Ground state of a quantum graph with three independent loops and five Dirichlet ends

The wires are AB, BD, DG, EF, FG, GH, AO, BO, DO, GO, HO of length 1; AC, CE, CF, EH of length 3. On each, the Hamiltonian is −d²/dx². At an end marked O, ψ = 0. At the vertices A to H, ψ is continuous and its outgoing slopes add up to zero. Bound the lowest level λ₁.

Bounds are rounded outwards (lower ones down, upper ones up), and the tabulated energies are rounded up. Gaps come from the printed bounds.

The total length is 23, and every point has two routes to O that share no wire, so rearrangement onto an interval gives λ₁ ≥ π²/529 ≥ 0.0186.

The torsion function w solves −w″ = 1. Its vertex values, named after the vertices, obey Σ(own − neighbour's)/ℓ = Σℓ/2, summed over a vertex's wires, of lengths ℓ:

14A − 6B − 2C = 15
−2A + 6B − 2D = 3
−2A + 6C − 2E − 2F = 27
−2B + 6D − 2G = 3
−2C + 10E − 6F − 2H = 21
−2C − 6E + 14F − 6G = 15
−D − F + 4G − H = 2
−2E − 6G + 14H = 15

So (A, B, C, D, E, F, G, H) = (1471, 1032, 4606, 1106, 4123, 3553, 1767, 1717)/346.

wire | ℓ | w, with x from the first end | maximum | ∫w | ∫w²
AB | 1 | 1471/346 − 133x/173 − x²/2 | 4.251 at A | 3.70 | 13.83
AC | 3 | 1471/346 + 782x/173 − x²/2 | 13.31 at C | 28.60 | 293.43
BD | 1 | 516/173 + 247x/346 − x²/2 | 3.237 at x = 247/346 | 3.17 | 10.07
CE | 3 | 2303/173 + 179x/173 − x²/2 | 13.847 at x = 179/173 | 40.09 | 536.63
CF | 3 | 2303/173 + 84x/173 − x²/2 | 13.43 at x = 84/173 | 37.62 | 474.44
DG | 1 | 553/173 + 417x/173 − x²/2 | 5.107 at G | 4.24 | 18.24
EF | 1 | 4123/346 − 397x/346 − x²/2 | 11.92 at E | 11.18 | 125.13
EH | 3 | 4123/346 − 283x/346 − x²/2 | 11.92 at E | 27.57 | 265.76
FG | 1 | 3553/346 − 1613x/346 − x²/2 | 10.27 at F | 7.77 | 62.61
GH | 1 | 1767/346 + 123x/346 − x²/2 | 5.170 at x = 123/346 | 5.12 | 26.20
AO | 1 | 1471/346 − 649x/173 − x²/2 | 4.251 at A | 2.21 | 6.39
BO | 1 | 516/173 − 859x/346 − x²/2 | 2.983 at B | 1.57 | 3.22
DO | 1 | 553/173 − 933x/346 − x²/2 | 3.197 at D | 1.68 | 3.68
GO | 1 | 1767/346 − 797x/173 − x²/2 | 5.107 at G | 2.64 | 9.13
HO | 1 | 1717/346 − 772x/173 − x²/2 | 4.962 at H | 2.56 | 8.63

For a positive function, the least value of −w″/w is a lower bound (Barta), so λ₁ ≥ 1/max w ≥ 0.07221. As a trial state, w gives λ₁ ≤ ∫w/∫w² ≈ 179.72/1857.4, at most 0.09676.

Grounding one more vertex (ψ = 0 there) gives a lowest level of at most λ₂. The new torsion function peaks at 12.14 for A, 13.08 for B, 5.821 for C, 12.93 for D, 6.505 for E, 6.920 for F, 10.78 for G and 11.75 for H. With C grounded it has A = 498/269, B = 979/538, D = 567/269, E = 3003/538, F = 1278/269, G = 808/269, H = 849/269 and peaks on EH, so Barta gives λ₂ ≥ 0.171.

With more digits, the energy of w is 179.717/1857.38 ≈ 0.09676, and its variance is 23/1857.38 − 0.09676² ≈ 0.003021. Temple's bound is 0.09676 − 0.003021/(0.171 − 0.09676), so λ₁ ≥ 0.05606, no better than Barta's 0.07221. Each further step solves −v″ = w and replaces w by v. The table gives its energy and variance, and Temple's bound both with λ₂ ≥ 0.171 and with λ₂ ≥ 0.399, which an exact count of levels proves.

step | upper | variance | lower, with 0.171 | with 0.399 | smaller gap/upper | time so far
1 | 0.09676 | 0.003021 | 0.05606 | 0.08676 | 10% | <1 ms
2 | 0.09351 | 3.41×10⁻⁵ | 0.09306 | 0.09339 | 0.13% | 3 ms
3 | 0.09344924 | 6.5×10⁻⁷ | 0.0934408 | 0.0934471 | 0.0023% | 6 ms
4 | 0.093448019 | 1.59×10⁻⁸ | 0.093447813 | 0.093447966 | 5.7×10⁻⁵% | 9 ms